Which solvable potential comes closest to the Haken exciton potential?

In the continuum in three dimensions, H = −½∇² + V(r) in atomic units, with V(r) = −(1 + 2(e^(−0.5r) + e^(−r)))/r. With n radial nodes, bound the levels (n = 1, ℓ = 2), (n = 2, ℓ = 1), (n = 3, ℓ = 0) and (n = 2, ℓ = 3) by pointwise comparison with solvable potentials. Errors, in brackets, are relative to the binding energy.

Bounds are rounded outwards (lower ones down, upper ones up). Errors and the gap come from the printed numbers.

Let U be V plus the centrifugal term. If U − W ≥ c everywhere, min–max puts each level above c plus W's level, and U − W ≤ c puts it below. Each c is proved in interval arithmetic, for rounded parameters. Only some of the forms tried are listed. On each side the last is the best, leaving aside any that barely improves on a simpler one. Errors are measured from the middle of the node count's interval.

For n = 1, ℓ = 2, U = −(1 + 2(e^(−0.5r) + e^(−r)))/r + 3/r², and a validated node count gives −0.04217 < E < −0.04216.
- The Kratzer form, W = ½[s(s − 1)/r² − b/r], has the level ½[−b²/(2n + 2s)²]. With s = 1.51 and b = 1.36: W = 0.38505/r² − 0.68/r and U − W ≥ −0.00983, tightest at r ≈ 2.0 and 16. Adding ½[−(1.36/5.02)²] ≈ −0.03670 gives E ≥ −0.0466 (11%).
- The oscillator form, W = ½[s(s − 1)/r² + b²r²], has the level ½[b(4n + 2s + 1)]. With s = 3 and b = 0.00606: W = 3/r² + 0.0000183618r² and U − W ≤ −0.04985, tightest at r ≈ 30. Adding ½[0.00606·11] ≈ 0.03333 gives E ≤ −0.0165 (61%).
- Coulomb, with s = 3 and b = 2.01: W = 3/r² − 1.005/r and U − W ≤ 0.00028, tightest at r ≈ 16. Adding ½[−(2.01/8)²] ≈ −0.03156 gives E ≤ −0.0312 (26%).
- From above, the search found no gain from moving s away from 3 in the Coulomb and oscillator forms.
The gap is 37%. This is how far the two best curves lie from U:
r | 2.3 | 10 | 15 | 20 | 27
probability inside r | 2% | 15% | 51% | 83% | 98%
Kratzer, below | 0.0025 | 0.0026 | 0.00004 | 0.0004 | 0.0016
Coulomb, above | 0.3606 | 0.0011 | 0.00002 | 0.00003 | 0.0001

For n = 2, ℓ = 1, U = −(1 + 2(e^(−0.5r) + e^(−r)))/r + 1/r², and a validated node count gives −0.06050 < E < −0.06049.
- The Eckart form, W = ½[s(s − 1)α²/sinh²(αr) − bα coth(αr)], has the level ½[−b²/(2n + 2s)² − α²(n + s)²] if b > 2α(n + s)². With α = 0.21, s = 1.64 and b = 6.23: W = 0.02314368/sinh²(0.21r) − 0.65415 coth(0.21r) and U − W ≥ 0.581, tightest at r ≈ 0.60 and 9.4. Adding ½[−(6.23/7.28)² − 0.7644²] ≈ −0.65832 gives E ≥ −0.0774 (28%).
- Coulomb, with s = 2 and b = 2.01: W = 1/r² − 1.005/r and U − W ≤ 0.00028, tightest at r ≈ 16. Adding ½[−(2.01/8)²] ≈ −0.03156 gives E ≤ −0.0312 (48%).

For n = 3, ℓ = 0, U = −(1 + 2(e^(−0.5r) + e^(−r)))/r, and a validated node count gives −0.07162 < E < −0.07161.
- Eckart, with α = 0.26, s = 0.9 and b = 8.87: W = −0.003042/sinh²(0.26r) − 1.1531 coth(0.26r) and U − W ≥ 1.04724, tightest at r ≈ 0.17. Adding ½[−(8.87/7.8)² − 1.014²] ≈ −1.16069 gives E ≥ −0.1135 (58%).
- Coulomb, with s = 1 and b = 2.01: W = −1.005/r and U − W ≤ 0.00028, tightest at r ≈ 16. Adding ½[−(2.01/8)²] ≈ −0.03156 gives E ≤ −0.0312 (56%).

For n = 2, ℓ = 3, U = −(1 + 2(e^(−0.5r) + e^(−r)))/r + 6/r², and a validated node count gives −0.014175 < E < −0.014174.
- Kratzer, with s = 3.26 and b = 1.71: W = 3.6838/r² − 0.855/r and U − W ≥ −0.00227, tightest at r ≈ 32. Adding ½[−(1.71/10.52)²] ≈ −0.01321 gives E ≥ −0.0155 (9.4%).
- The Pöschl–Teller form, W = ½[α²s(s − 1)/sinh²(αr) − α²b(b + 1) sech²(αr)], has the level ½[−α²(b − s − 2n)²] if b > s + 2n. With α = 0.036, s = 2.07 and b = 7.76: W = 0.0014352552/sinh²(0.036r) − 0.0440494848 sech²(0.036r) and U − W ≥ −0.013206, tightest at r ≈ 9.8 and 49. Adding ½[−(0.036·1.69)²] ≈ −0.001851 gives E ≥ −0.01506 (6.2%).
- Oscillator, with s = 4 and b = 0.0016: W = 6/r² + 0.00000128r² and U − W ≤ −0.02051, tightest at r ≈ 73. Adding ½[0.0016·17] ≈ 0.01360 gives E ≤ −0.0069 (51%).
- Pöschl–Teller, with α = 0.014, s = 4 and b = 17.2: W = 0.001176/sinh²(0.014r) − 0.03067792 sech²(0.014r) and U − W ≤ 0.00001, tightest at r ≈ 56 and ∞. Adding ½[−(0.014·9.2)²] ≈ −0.00829 gives E ≤ −0.0082 (42%).
- Coulomb, with s = 4 and b = 2: W = 6/r² − 1/r and U − W ≤ 0, tightest at r = ∞. Adding ½[−(2/12)²] ≈ −0.013889 gives E ≤ −0.01388 (2.1%).

By these comparisons, the step from (n = 3, ℓ = 0) up to (n = 2, ℓ = 1) is between −0.05 and 0.09, which leaves their order open.